A nuclear rotor with a frozen quasiparticle at spin 13/2: bounds from sums of squares

A rigid core with rotational constants a_k = 1, 6, 2 carries a fixed angular momentum j = (0, 0, 13/2). Its energy is Σ a_k (S_k − j_k)², less the constant 84.5. On the 14 states of S = 13/2, with [S_x, S_y] = iS_z,
H = S_x² + 6 S_y² + 2 S_z² − 26 S_z.
Bound the lowest eigenvalue E.

Bounds are rounded outwards (lower ones down, upper ones up). Gaps and percentages come from the printed numbers, unless stated otherwise.

A coherent state along the unit vector n has ⟨S_x²⟩ = 39 n_x² + 3.25, so ⟨H⟩ = 39 n_x² + 234 n_y² + 78 n_z² − 169 n_z + 29.25. At n = (0, 0, 1), E ≤ −61.75. At the unrounded minimum the curvatures of ⟨H⟩/S are 14.00 and 74.00, so harmonic fluctuations would lower its −61.750 by (√74.00 − √14.00)²/4, to −67.657 (uncertified). With m the projection on the unrounded best n, the states m = 11/2 and 9/2 lie 44.0 and 85.0 above m = 13/2, and |⟨13/2|H|9/2⟩| ≈ 22.1. Mixing m ≥ 9/2 gives E ≤ −67.143, m ≥ 5/2 gives E ≤ −67.949 and m ≥ −3/2 gives E ≤ −68.048.

Berezin–Lieb. H is an integral over coherent-state projectors, which resolve the identity, of a function found by S_x → 7.5 n_x and S_x² → 7.5·8 n_x² − 3.75. So E is at least that function's minimum on the sphere. The function is 60 n_x² + 360 n_y² + 120 n_z² − 195 n_z − 33.75. Adding −24 (n² − 1) and completing squares, E ≥ −33.75 + 24 − 97.5²/96 ≥ −108.78.

Real squares. Adding −0.1 times the Casimir S_x² + S_y² + S_z² = 48.75 gives H − 4.875 = 0.9 S_x² + 5.9 S_y² + 1.9 S_z² − 26 S_z. Completing each square, E ≥ 4.875 − 13²/1.9 ≥ −84.08. Equality would need the sharp values S_x = 0, S_y = 0 and S_z ≈ 6.84, against ΔS_x ΔS_y ≥ |⟨S_z⟩|/2 ≈ 3.42.

Complex squares are positive too, and bring in the commutators:
A = 0.9 S_x + 2.3 iS_y, A†A = 0.81 S_x² + 5.29 S_y² − 2.07 S_z,
B = 1.9 S_z − 11.85, B†B = 3.61 S_z² − 45.03 S_z + 140.4225.
With −0.1 times the Casimir,
H − 4.875 = 0.9 S_x² + 5.9 S_y² + 1.9 S_z² − 26 S_z = A†A/0.9 + B†B/1.9 + r S_y² − 11.85²/1.9,
where r = 5.9 − 2.3²/0.9 ≈ 0.022 > 0. So E ≥ 4.875 − 11.85²/1.9 ≥ −69.04.

Diagonalization gives E ≤ −68.04887, which is about 6.30 below the best coherent state's −61.750. Gaps are shares of that 6.30. The ground state's unrounded moments give ⟨A†A/0.9⟩ ≈ 0.18, ⟨B†B/1.9⟩ ≈ 0.77 and ⟨r S_y²⟩ ≈ 0.032. The harmonic estimate is too high by 6.2%. The best sums of squares of polynomials of degree d in the spin give these bounds, beside the (uncertified) moments of their dual solutions. Each row has its own certificate, which isn't printed, so d = 1 can beat the rounded squares above.
d | operators | E ≥ | gap | ⟨S_x²⟩ | ⟨S_y²⟩ | ⟨S_z²⟩ | ⟨S_z⟩ | time
1 | 4 | −69.00045 | 15% | 8.09 | 1.22 | 39.44 | 6.28 | 20 ms
2 | 9 | −68.04906 | 0.0030% | 6.99 | 1.43 | 40.33 | 6.32 | 60 ms
exact | – | −68.04888 | – | 6.98 | 1.43 | 40.33 | 6.32 | –

For other spins, with the linear terms multiplied by S/6.5, the energy, that scale and each method's gap are below. The row S = 13/2 uses the figures above, and the others unrounded ones.
S | E ≤ | scale | Berezin–Lieb | real squares | d = 1 | d = 2
3 | −10.17 | 2.68 | 741% | 276% | 33% | 0.016%
13/2 | −68.04 | 6.30 | 647% | 254% | 15% | 0.0030%
13 | −305.59 | 13.1 | 606% | 244% | 7.6% | ≤0.01%
26 | −1287.72 | 26.7 | 587% | 239% | 3.8% | ≤0.01%